Frustrating spins 1 on a 7-site fragment of the face-centred cubic lattice

All 7 sites have spin s = 1. H = Σ J Sᵢ·Sⱼ over 13 bonds:
J = 1 on 1–3, 1–5, 2–4, 2–5, 3–6, 4–6, 5–6, 6–7
J = x on 1–2, 3–4, 3–5, 4–5, 5–7
As x rises from 0, bound the first point x* at which the ground state's total spin changes.

Bounds are rounded outwards (lower ones down, upper ones up), and the intercepts and slopes of the states' lines are rounded up. Percentages come from the printed bounds.

Write H = A + xB. For x ≤ 0, Lieb–Mattis applies to the sublattices {1,2,6} and {3,4,5,7}, of spins 3×1 = 3 and 4×1 = 4, so S = 1. Let E be the lowest energy with S = 1, and F that of the other 7 sectors. Certified diagonalization (<0.1 s) gives, at x = 0:
S | multiplets | energy ≥ | slope ⟨B⟩ ≤
0 | 36 | −9.374 | 3.392
1 | 91 | −10.531 | 4.427
2 | 105 | −9.469 | 4.406
3 | 84 | −7.762 | 4.398
4 | 49 | −5.318 | 4.465
The 3 sectors left out have energy ≥ −2.000.

Split B into solvable pieces, with S(…) summing spins:
  0.5 S(3,4,5)² ≥ 0
  S₁·S₂ ≥ −1×(1 + 1) = −2
  S₅·S₇ ≥ −1×(1 + 1) = −2
Subtract the squares' s(s+1) terms, 1.5×2 = 3. So B ≥ −2 − 2 − 3 = −7. By Weyl, F ≥ −9.469 − 7x while E's state at x = 0 gives E ≤ −10.53 + 4.427x, so x* ≥ 1.061/11.427 ≥ 0.0928.

E and F are concave, so they lie above their chords and below their states' lines ⟨A⟩ + x⟨B⟩. The spin holds while one of E's lines is under F's chords, and has changed once one of F's lines is under E's chords. A coarse scan first finds the spin changed at x = 1, so start there.
x = 1: E ≥ −9.193 with line −5.015 − 4.177x, and F ≥ −9.68 (S = 0) with line −4.679 − 4.999x.
  −10.53 + 4.427x minus F's chord is −1.061 at 0 and 3.577 at 1, so x* ≥ 1×1.061/4.638 ≥ 0.22.
  −4.679 − 4.999x minus E's chord is 5.852 at 0 and −0.485 at 1, so x* ≤ 1×5.852/6.337 ≤ 0.93.
x = 0.5: E ≥ −8.644 with line −9.917 + 2.548x, and F ≥ −8.251 (S = 0) with line −8.266 + 0.031x.
  [0, 0.5] is safe: at worst, at 0.5, −8.643 < −8.251.
  −9.917 + 2.548x minus F's chord is −0.392 at 0.5 and 2.311 at 1, so x* ≥ 0.5 + 0.5×0.392/2.703 ≥ 0.57.
  −4.679 − 4.999x minus E's chord is 1.4655 at 0.5 and −0.485 at 1, so x* ≤ 0.5 + 0.5×1.4655/1.9505 ≤ 0.88.
x = 0.7: E ≥ −8.355 with line −8.327 − 0.038x, and F ≥ −8.463 (S = 0) with line −7.083 − 1.97x.
  −9.917 + 2.548x minus F's chord is −0.392 at 0.5 and 0.3296 at 0.7, so x* ≥ 0.5 + 0.2×0.392/0.7216 ≥ 0.608.
  −7.083 − 1.97x minus E's chord is 0.576 at 0.5 and −0.107 at 0.7, so x* ≤ 0.5 + 0.2×0.576/0.683 ≤ 0.669.
x = 0.65: E ≥ −8.376 with line −8.929 + 0.853x, and F ≥ −8.374 (S = 0) with line −7.351 − 1.571x.
  [0.5, 0.65] is safe: at worst, at 0.65, −8.3745 < −8.3740.
  −8.929 + 0.853x minus F's chord is −0.00055 at 0.65 and 0.1311 at 0.7, so x* ≥ 0.65 + 0.05×0.00055/0.13165 ≥ 0.6502.
  −7.351 − 1.571x minus E's chord is 0.00385 at 0.65 and −0.0957 at 0.7, so x* ≤ 0.65 + 0.05×0.00385/0.09955 ≤ 0.6520.

So 0.6502 ≤ x* ≤ 0.6520. The width is 0.28% of the lower end, and Weyl's bound reached 14% of that end. To first order in x, S = 0 would cross at (−9.374 + 10.531)/(4.427 − 3.392) ≈ 1.12. Classical spins start to cant near 0.392. Further diagonalization finds a ground state with S = 0 at x = 0.654, 1, 1.5, 2, 3, 5 and 10.